A Bose mixture of 4 + 8 particles with masses 1 and 5

In the 3D continuum (ħ = 1), 4 bosons A of mass 1 and 8 bosons B of mass 5 attract through −g/r, with g = 4 for AA, 1 for BB and 2 for AB. Bound the lowest energy E at zero total momentum.

Final and intermediate bounds are rounded outwards (lower ones down, upper ones up). Gaps come from the printed bounds.

1. Sharing the kinetic energy. Give like pairs k = (pᵢ − pⱼ)/2, and unlike ones, with i in A, k = xpᵢ − ypⱼ, where x + y = 1. Each k is conjugate to its pair's separation, so if the kinetic energy is Σ ak², H is a sum of hydrogen atoms, each at least −g²/(4a). Let S and S′ be each species' sum of p², and ±Q its total momentum. Then Σ k² is (4S − Q²)/4 over AA, (8S′ − Q²)/4 over BB, and 8x²S + 4y²S′ + 2xyQ² over AB. Matching the kinetic energy fixes the three a. The best x below comes from a scan.
x = 5/6: (1/22)(4S − Q²)/4 + (1/22)(8S′ − Q²)/4 + (9/110)(50S/9 + S′/9 + 5Q²/18) = S/2 + S′/10,
so E ≥ −(6·4²/(1/22) + 28·1²/(1/22) + 32·2²/(9/110))/4 = −9658/9 ≥ −1073.2.
x = 2/3: 0.148(4S − Q²)/4 + 0.028(8S′ − Q²)/4 + 0.099(32S/9 + 4S′/9 + 4Q²/9) = S/2 + S′/10,
so E ≥ −(6·4²/0.148 + 28·1²/0.028 + 32·2²/0.099)/4 ≥ −735.4.

2. Local energy. For ψ > 0, E is at least the least Hψ/ψ (Barta). Take a product of e^(−cr) over pairs, with c = μg and μ the reduced mass. Every 1/r cancels, each pair leaves −c²/(2μ), and each angle leaves −w cos θ, with w the product of the corner's two c over its mass. Maximize each triangle's three angles together. With unit vectors eᵢ along the opposite sides, taken round the triangle, Σ wᵢ cos θᵢ = w₁w₂w₃(Σ 1/wᵢ² − |Σ eᵢ/wᵢ|²)/2. Drop the square, unless one 1/w outweighs the other two: then the maximum is on a line, the two larger w less the smallest. Here c = 2 for AA, 5/2 for BB and 5/3 for AB, and the pairs leave −6·4 − 28·(5/4) − 32·(5/3) = −337/3.
Four triangles AAA: w = 4, 4, 4 give at most 3·4/2 = 6
48 triangles AAB: w = 10/3, 10/3, 5/9 give at most 10/3 + 10/3 − 5/9 ≤ 6.112
112 triangles ABB: w = 25/9, 5/6, 5/6 give at most ((25/9)·(5/6)/(5/6) + (25/9)·(5/6)/(5/6) + (5/6)·(5/6)/(25/9))/2 ≤ 2.903
56 triangles BBB: w = 5/4, 5/4, 5/4 give at most 3·(5/4)/2 = 1.875
So E ≥ −337/3 − 4·6 − 48·6.112 − 112·2.903 − 56·1.875 ≥ −859.9.

3. Product states. Any state bounds E from above, by −V²/(4T) after the best dilation, where V is its attraction and T its kinetic energy less the centre of mass's. N particles of mass m add N(1/m − 1/44)⟨p²⟩/2 to T. Clouds from e^(−ar) and e^(−br) have ⟨1/r₁₂⟩ = ab(a² + 3ab + b²)/(a + b)³, which is 5a/8 at a = b. For e^(−ar²/2) and e^(−br²/2) it's 2√(ab/(π(a + b))). T is 43/22 of an A's ⟨p²⟩ plus 39/55 of a B's.
With A in e^(−5r) and B in e^(−8r), T = (43/22)·25 + (39/55)·64 = 10367/110 and V = 24·5·5/8 + 28·5·8/8 + 64·5·8·(5² + 3·5·8 + 8²)/13³ ≥ 458.53. So E ≤ −458.53²/(4·(10367/110)) ≤ −557.7.
With A in e^(−3r²/2) and B in e^(−7r²/2), T = 1.5·((43/22)·3 + (39/55)·7) = 3573/220 and V = (2/√π)(24·√(3/2) + 28·√(7/2) + 64·√2.1) ≥ 196.92. So E ≤ −196.92²/(4·(3573/220)) ≤ −596.9.

Result: −735.4 ≤ E ≤ −596.9. Relative to the trial state's total binding, 596.9, the gaps are 79.8% (shared kinetic energy at x = 5/6), 23.2% (shared kinetic energy at x = 2/3) and 44.1% (local energy). Alone, each species' energy is at least −N²(N − 1)mg²/16 (Hall–Post), or −48 − 140 in all, so mixing gains at least 408.9.

Second case. 4 bosons A of mass 1 and 8 bosons B of mass 5 attract through −g/r, with g = 1 for AA, 3 for BB and 1 for AB.

1. Sharing the kinetic energy.
x = 5/6: (1/22)(4S − Q²)/4 + (1/22)(8S′ − Q²)/4 + (9/110)(50S/9 + S′/9 + 5Q²/18) = S/2 + S′/10,
so E ≥ −(6·1²/(1/22) + 28·3²/(1/22) + 32·1²/(9/110))/4 = −13651/9 ≥ −1517.
x = 7/8: (47/2250)(4S − Q²)/4 + (107/2250)(8S′ − Q²)/4 + (88/1125)(49S/8 + S′/16 + 7Q²/32) = S/2 + S′/10,
so E ≥ −(6·1²/(47/2250) + 28·3²/(107/2250) + 32·1²/(88/1125))/4 ≥ −1499.

2. Local energy. Here c = 1/2 for AA, 15/2 for BB and 5/6 for AB, and the pairs leave −6·(1/4) − 28·(45/4) − 32·(5/12) = −1979/6.
Four triangles AAA: w = 1/4, 1/4, 1/4 give at most 3·(1/4)/2 = 0.375
48 triangles AAB: w = 5/12, 5/12, 5/36 give at most 5/12 + 5/12 − 5/36 ≤ 0.6945
112 triangles ABB: w = 25/36, 5/4, 5/4 give at most ((5/4)·(5/4)/(25/36) + (5/4)·(25/36)/(5/4) + (5/4)·(25/36)/(5/4))/2 ≤ 1.820
56 triangles BBB: w = 45/4, 45/4, 45/4 give at most 3·(45/4)/2 ≤ 16.88
So E ≥ −1979/6 − 4·0.375 − 48·0.6945 − 112·1.820 − 56·16.88 ≥ −1514.

3. Product states. T is 43/22 of an A's ⟨p²⟩ plus 39/55 of a B's.
With A in e^(−3r) and B in e^(−14r), T = (43/22)·9 + (39/55)·196 = 17223/110 and V = 6·5·3/8 + 84·5·14/8 + 32·3·14·(3² + 3·3·14 + 14²)/17³ ≥ 836.79. So E ≤ −836.79²/(4·(17223/110)) ≤ −1118.
With A in e^(−r²/2) and B in e^(−23r²/2), T = 1.5·(43/22 + (39/55)·23) = 6027/220 and V = (2/√π)(6·√(1/2) + 84·√(23/2) + 32·√(23/24)) ≥ 361.56. So E ≤ −361.56²/(4·(6027/220)) ≤ −1192.

Result: −1499 ≤ E ≤ −1192. Relative to the trial state's total binding, 1192, the gaps are 27.3% (shared kinetic energy at x = 5/6), 25.8% (shared kinetic energy at x = 7/8) and 27.0% (local energy).

Third case. 4 bosons A of mass 1 and 8 bosons B of mass 5 attract through −g/r, with g = 2 for AA, 3 for BB and 4 for AB.

1. Sharing the kinetic energy.
x = 5/6: (1/22)(4S − Q²)/4 + (1/22)(8S′ − Q²)/4 + (9/110)(50S/9 + S′/9 + 5Q²/18) = S/2 + S′/10,
so E ≥ −(6·2²/(1/22) + 28·3²/(1/22) + 32·4²/(9/110))/4 = −27742/9 ≥ −3083.
x = 0.8: (53/810)(4S − Q²)/4 + (7/162)(8S′ − Q²)/4 + (55/648)(5.12S + 0.16S′ + 0.32Q²) = S/2 + S′/10,
so E ≥ −(6·2²/(53/810) + 28·3²/(7/162) + 32·4²/(55/648))/4 ≥ −3058.

2. Local energy. Here c = 1 for AA, 15/2 for BB and 10/3 for AB, and the pairs leave −6 − 28·(45/4) − 32·(20/3) = −1603/3.
Four triangles AAA: w = 1, 1, 1 give at most 3·1/2 = 1.5
48 triangles AAB: w = 10/3, 10/3, 20/9 give at most ((10/3)·(10/3)/(20/9) + (10/3)·(20/9)/(10/3) + (10/3)·(20/9)/(10/3))/2 ≤ 4.723
112 triangles ABB: w = 100/9, 5, 5 give at most ((100/9)·5/5 + (100/9)·5/5 + 5·5/(100/9))/2 ≤ 12.24
56 triangles BBB: w = 45/4, 45/4, 45/4 give at most 3·(45/4)/2 ≤ 16.88
So E ≥ −1603/3 − 4·1.5 − 48·4.723 − 112·12.24 − 56·16.88 ≥ −3084.

3. Product states. T is 43/22 of an A's ⟨p²⟩ plus 39/55 of a B's.
With A in e^(−7r) and B in e^(−15r), T = (43/22)·49 + (39/55)·225 = 5617/22 and V = 12·5·7/8 + 84·5·15/8 + 128·7·15·(7² + 3·7·15 + 15²)/22³ ≥ 1583.4. So E ≤ −1583.4²/(4·(5617/22)) ≤ −2454.
With A in e^(−r²/2) and B in e^(−2r²), T = 1.5·(43/22 + (39/55)·4) = 1581/220 and V = (2/√π)(12·√(1/2) + 84·√2 + 128·√0.8) ≥ 272.80. So E ≤ −272.80²/(4·(1581/220)) ≤ −2588.

Result: −3058 ≤ E ≤ −2588. Relative to the trial state's total binding, 2588, the gaps are 19.1% (shared kinetic energy at x = 5/6), 18.2% (shared kinetic energy at x = 0.8) and 19.2% (local energy). Alone, each species' energy is at least −N²(N − 1)mg²/16 (Hall–Post), or −12 − 1260 in all, so mixing gains at least 1316.